Ranking 4 shapes of H₆⁵⁺

Shape I: Sites 1–6 are fixed at (0,2,2), (1,1,1), (2,0,0), (2,0,2), (3,1,1) and (4,2,2), in units of 1.6/√3.
Shape II: Sites 1–6 are fixed at (0,3,1), (1,0,0), (1,2,0), (1,2,2), (2,1,1) and (3,2,2), in units of 1.6/√3.
Shape III: Sites 1–6 are fixed at (0,2,1), (1,1,0), (1,1,2), (2,0,1), (2,2,3) and (3,3,2), in units of 1.6/√3.
Shape IV: Sites 1–6 are fixed at (0,1,0), (0,1,2), (1,0,1), (2,1,0), (2,1,2) and (3,2,1), in units of 1.6/√3.
Each site holds a proton. An electron in ℝ³ has H = −½Δ − Σ Zᵢ/rᵢ in atomic units, Zᵢ being the 6 charges and rᵢ its distances to them. How do I, II, III and IV rank by the ground energy E, and by E + U with the nuclear repulsion U?

Bounds are rounded outwards (lower ones down, upper ones up). Differences and the percentage come from the printed bounds.

First, each one's point group, its repulsion, and the upper bound from an atomic orbital exp(−Zᵢrᵢ) on the best site:
I (Cs): U = 6/1.6 + 2/√(10.24/3) + 2/√(20.48/3) + 2/√(28.16/3) + 2/3.2 + 1/√(40.96/3) is in [7.1464, 7.1465]. Site 2 feels the potential 3/1.6 + 1/1.85 + 1/3.06 ≈ 2.74, and gives E ≤ −3.00.
II (C₂): U = 6/1.6 + 3/√(10.24/3) + 3/√(20.48/3) + 2/√(28.16/3) + 1/3.2 is in [7.4872, 7.4873]. Site 5 feels the potential 4/1.6 + 1/2.61 ≈ 2.88, and gives E ≤ −3.11.
III (Cs): U = 6/1.6 + 1/√(10.24/3) + 4/√(20.48/3) + 3/√(28.16/3) + 1/3.2 is in [7.1138, 7.1139]. Site 3 feels the potential 3/1.6 + 1/1.85 + 1/2.61 ≈ 2.80, and gives E ≤ −3.05.
IV (Cs): U = 6/1.6 + 4/√(10.24/3) + 3/√(20.48/3) + 2/√(28.16/3) is in [7.7160, 7.7161]. Site 3 feels the potential 4/1.6 + 1/2.61 ≈ 2.88, and gives E ≤ −3.11.

By Lieb's monotonicity theorem, E can't fall if none of the 15 distances shrinks.
E(IV) ≤ E(II): sending IV's sites 1–6 to II's 2, 6, 5, 3, 4, 1 stretches R₁₂ from 1.85 to 3.2.

Write E = −k²/2. Relative to −½Δ + k²/2, each k/rᵢ has the eigenvalue 1/n on the nth shell of Sturmians (hydrogen orbitals with exponent k) about its site. Raising these to 1/(N+1) past shell N can only strengthen the attraction, and dropping them only weaken it, so finite matrices enclose E (Birman–Schwinger). The table has these enclosures, and how many of the 6 pairs they order.
N | I | II | III | IV | by E | by E+U | time
2 | [−4.07, −2.33] | [−4.08, −2.40] | [−4.01, −2.26] | [−4.10, −2.48] | 0 | 0 | 0.1 s
4 | [−3.53, −3.27] | [−3.61, −3.44] | [−3.45, −3.23] | [−3.67, −3.52] | 1 | 3 | 0.2 s
6 | [−3.490, −3.454] | [−3.579, −3.551] | [−3.415, −3.382] | [−3.639, −3.612] | 6 | 6 | 0.4 s
8 | [−3.483, −3.468] | [−3.573, −3.560] | [−3.409, −3.394] | [−3.633, −3.621] | 6 | 6 | 1.8 s
10 | [−3.4806, −3.4727] | [−3.5708, −3.5640] | [−3.4061, −3.3984] | [−3.6310, −3.6246] | 6 | 6 | 5.9 s

With the best bounds above, the differences in E are II − IV in [0.053, 0.067], I − II in [0.083, 0.099] and III − I in [0.066, 0.083]. So IV < II < I < III. The widest enclosure is 3.6% of the least difference between IV and III, 0.2185. The single orbitals wrongly put III below I. The differences in E + U are III − I in [0.033, 0.050], II − III in [0.200, 0.216] and IV − II in [0.161, 0.176]. So I < III < II < IV. I beats III although its nuclei repel more.